The ground-state spin of Cr₈ as a pair of butterflies linked at the wing tips

All 8 sites are Cr³⁺ (s = 3/2). H = Σ J Sᵢ·Sⱼ over 12 bonds (model values, cm⁻¹):
J = 20 on 3–7, 4–8
J = 4 on 1–2, 1–3, 1–4, 2–3, 2–4, 5–6, 5–7, 5–8, 6–7, 6–8
Without diagonalizing, which total spin from 0 to 12 has the least energy E(S)? M is the total Sᶻ.

Bounds are rounded outwards (lower ones down, upper ones up) unless marked “about”. Differences and the percentage come from the printed bounds.

Lieb–Mattis fails on the loop 1–2–3–1, with its 3 antiferromagnetic bonds. A best collinear state turns 3, 4, 5, 6 down and frustrates 1–2, 5–6, for an energy −180 + 2×18 = −144 and |M| = 0.

S(A) sums the spins on the sites A, and a ⊗ b → c gives the sizes of two spins and of their sum. In a coupled state Sᵢ acts as gᵢS(A) (projection theorem), with g = 1 at first. Joining A to B adds the energy K times the product S(A)·S(B), where K = Σ J gᵢgⱼ over the bonds between them:
  S₃ with S₇, 3/2 ⊗ 3/2 → 0: product (0 − 3.75 − 3.75)/2 = −3.75, K = 20, energy −75.
  S₅ with S₆, 3/2 ⊗ 3/2 → 0: product (0 − 3.75 − 3.75)/2 = −3.75, K = 4, energy −15.
  S₄ with S₈, 3/2 ⊗ 3/2 → 0: product (0 − 3.75 − 3.75)/2 = −3.75, K = 20, energy −75.
  S₁ with S₂, 3/2 ⊗ 3/2 → 0: product (0 − 3.75 − 3.75)/2 = −3.75, K = 4, energy −15.
So min E ≤ −2×75 − 2×15 = −180, with S = 0. A matrix-product state certifies E(0) ≤ −188.72. Any sector with a lower bound above that is out.

Split H − 20M into solvable pieces, whose minima add up to a lower bound. M′ is a piece's own M:
  20 S₃·S₇ − 10M′ is least at 3/2 ⊗ 3/2 → 0: 20×(−3.75) − 10×0 = −75; likewise S₄·S₈
  2 S₃·S(1,2) − 5M′ is least at 3/2 ⊗ 3 → 3/2: 2×(−6) − 5×(3/2) = −19.5; likewise S₄·S(1,2), S₇·S(5,6) and S₈·S(5,6)
  S(1,2,3)² − 5M′ is least at spin 3/2: 3.75 − 5×(3/2) = −3.75; likewise S(1,2,4)², S(5,6,7)² and S(5,6,8)²
Bonds in several pieces get their full J: 2×2 = 4 on 1–2, 1–3 (and bonds equivalent by symmetry). The pieces' fields total 4×5 = 20 on 1, 2, 5, 6; 10 + 2×5 = 20 on 3, 4, 7, 8. Subtract the squares' s(s+1) terms, 45. The sum is −2×75 − 4×19.5 − 4×3.75 − 45 = −288, so at M = S, E(S) ≥ −288 + 20S. That reaches −188.72 at S ≈ 4.96, and excludes S ≥ 5.

A moment bound minimizes ⟨H⟩ requiring only ⟨O†O⟩ ≥ 0 for spin polynomials O of a given degree (at degree 3, scalars and vectors on connected sites), and that S² acts as S(S+1) in the moments used. Optimality adds two facts about a sector's lowest state: ⟨[H, Sᵢ·Sⱼ×Sₖ]⟩ = 0, and ⟨[O, [H, O]]⟩ ≥ 0 for O = Σ c Sᵢ·Sⱼ. Certified bounds on E(S) (costs are for S = 0), with a dash where one wasn't run:
S | multiplets | degree 1 (7 moments, <0.1 s) ≥ | degree 2 (67, <0.1 s) ≥ | + optimality (67, <0.1 s) ≥ | + degree 3 (227, 0.2 s) ≥ | trial ≤
0 | 364 | −240.01 | −189.30 | −189.26 | −188.76 | −188.72
1 | 1000 | −237.99 | −187.30 | −187.29 | −186.74 | −186.60
2 | 1400 | −233.85 | −183.31 | – | – | –
3 | 1505 | −227.37 | −177.31 | – | – | –
4 | 1351 | −218.16 | −169.32 | – | – | –
5 | 1044 | −205.66 | −158.92 | – | – | –
The spins not listed are already excluded.

Degree 1 removes none; degree 2 removes S = 1 to 4. E(0) is enclosed to 0.04 cm⁻¹ (0.021% of 188.72). So the ground state has S = 0, as the collinear state suggests. The lowest level of another spin lies between −186.74 + 188.72 = 1.98 and −186.6 + 188.76 = 2.16 cm⁻¹ higher. In H − hM, no higher spin crosses before h = 1.98 cm⁻¹, about 2.1 T at g = 2 (0.9337 cm⁻¹ per tesla).

Uncertified, symmetrized ⟨Sᵢ·Sⱼ⟩ at S = 0 in the last relaxation (trial state in brackets), for one bond of each symmetry class: −0.68 (−0.75) on 1–2, −1.55 (−1.53) on 1–3, −3.34 (−3.34) on 3–7.